Ground-state energy in 3 dimensions of matter with the Yukawa repulsion exp(−r)/r

Identical classical particles lie in 3 dimensions at mean density 1, with the pair energy v(r) = exp(−r)/r. Bound e₀, the infimum of the energy per particle e over all periodic configurations, with any cell and any number of particles in it.

Bounds are rounded outwards (lower ones down, upper ones up). Gaps come from the printed bounds.

The potential is a mixture of Gaussians, v = ∫ exp(−τr²) dμ with dμ = exp(−0.25/τ) dτ/√(πτ). Each is positive and has a positive transform, so it contributes at least the larger of 0 and [(π/τ)^(3/2) − 1]/2. So split v at τ = π into the narrow part s and the wide part w, with ŵ(k) = ∫₀^π (π/τ)^(3/2) exp(−π²k²/τ) dμ. Poisson summation gives
e = b + ½ Σ n s(r) + ½ Σ m ŵ(k),
where n is the mean number of partners at distance r, m ≥ 0 is the Bragg intensity at |k| > 0 (1 for each reciprocal vector of a lattice), and transforms use exp(−2πik·x). Both sums are nonnegative, as in Onsager's argument, so e₀ ≥ b = [ŵ(0) − w(0)]/2 ≈ (11.6051246 − 1.1570772)/2, which rounds down to 5.224023.

Crystals, with both sums taken over all shells and their tails bounded:
crystal | first two r (n) | ½ Σ n s | first two k (m) | ½ Σ m ŵ | e, at most
bcc | 1.091 (8), 1.26 (6) | 0.02496 | 1.122 (12), 1.587 (6) | 0.02634 | 5.27533
fcc | 1.122 (12), 1.587 (6) | 0.02463 | 1.091 (8), 1.26 (6) | 0.02673 | 5.27539
ideal hcp | 1.122 (12), 1.587 (6) | 0.024634 | 1.029 (1.5), 1.091 (2) | 0.026775 | 5.27544
A15 | 1 (1.5), 1.118 (6) | 0.02623 | 1 (1.5), 1.118 (6) | 0.02814 | 5.27840
simple cubic | 1 (6), 1.414 (12) | 0.035878 | 1 (6), 1.414 (12) | 0.038827 | 5.29873
diamond | 0.866 (4), 1.414 (12) | 0.06672 | 0.866 (4), 1.414 (12) | 0.07361 | 5.36436

The sums can't both be small. For any radial Schwartz function g, Σ n g(r) − Σ m ĝ(k) = ĝ(0) − g(0), so g ≤ s and ĝ ≥ −ŵ give Cohn and Kumar's bound e₀ ≥ b + [ĝ(0) − g(0)]/2. One shell, the same in r and k, satisfies this identity for every cubic in x = πr² times e⁻ˣ if 8x² − 42x + 35 = 0 and n = m = eˣ/((4/3)x − 1). The larger root is x = 4.211, so r = 1.1578 and n = 14.61. A cubic can thus gain at most (14.61/2)(0.002994 + 0.003192), which rounds up to 0.0452. With x = πr² and y = πk², the transform takes x, x², x³ times e⁻ˣ to 1.5 − y, 3.75 − 5y + y², 13.125 − 26.25y + 10.5y² − y³ times e⁻ʸ. So
g = (−0.055 + 0.025x + 0.0411x² − 0.00775x³) e⁻ˣ has
ĝ = (0.03490625 − 0.0270625y − 0.040275y² + 0.00775y³) e⁻ʸ.
Interval arithmetic proves both inequalities for this pair, which gains 0.044953125: e₀ ≥ 5.2689.

Optimized polynomials, verified in the same way. Gaps are relative to the correlation energy, 1.008, by which the upper bound undercuts the 6.283 of uncorrelated particles. The shells (uncertified) are the first with a weight over 0.001 in the relaxed optimum, the cheapest n, m ≥ 0 that obey Poisson's formula to that degree. No configuration need have them.
degree | r (n) | k (m) | lower bound | gap | seconds
3 | 1.158 (14.6) | 1.158 (14.6) | 5.26921 | 0.61% | 0.07
7 | 1.144 (13.5), 1.918 (33.5) | 1.144 (13.5), 1.918 (33.5) | 5.27150 | 0.38% | 0.07
11 | 1.142 (13.4), 1.886 (27.8) | 1.142 (13.4), 1.886 (27.8) | 5.27169 | 0.36% | 0.1
19 | 1.142 (13.4), 1.871 (25) | 1.142 (13.4), 1.871 (25) | 5.27176 | 0.35% | 0.2
31 | 1.142 (13.4), 1.871 (24.9) | 1.142 (13.4), 1.871 (24.9) | 5.27176 | 0.35% | 0.3
So 5.27176 ≤ e₀ ≤ 5.27533.

On the bcc crystal, the slack n (s − g)/2 or m (ŵ + ĝ)/2 of the last g is shared as 26.3% at r = 1.091, 38.0% at r = 1.26, 2.5% at r = 1.782, 5.1% at k = 1.122, 25.2% at k = 1.587, 1.0% at k = 1.944 and 1.9% farther out.

With the g of degree 31, Σ n (s − g) is at most twice the gap of 0.00357 in any configuration at least as good as the best crystal here. For r ≤ 0.9, s − g ≥ 0.012, so a particle averages at most 0.60 partners there, where an ideal gas has 3.1.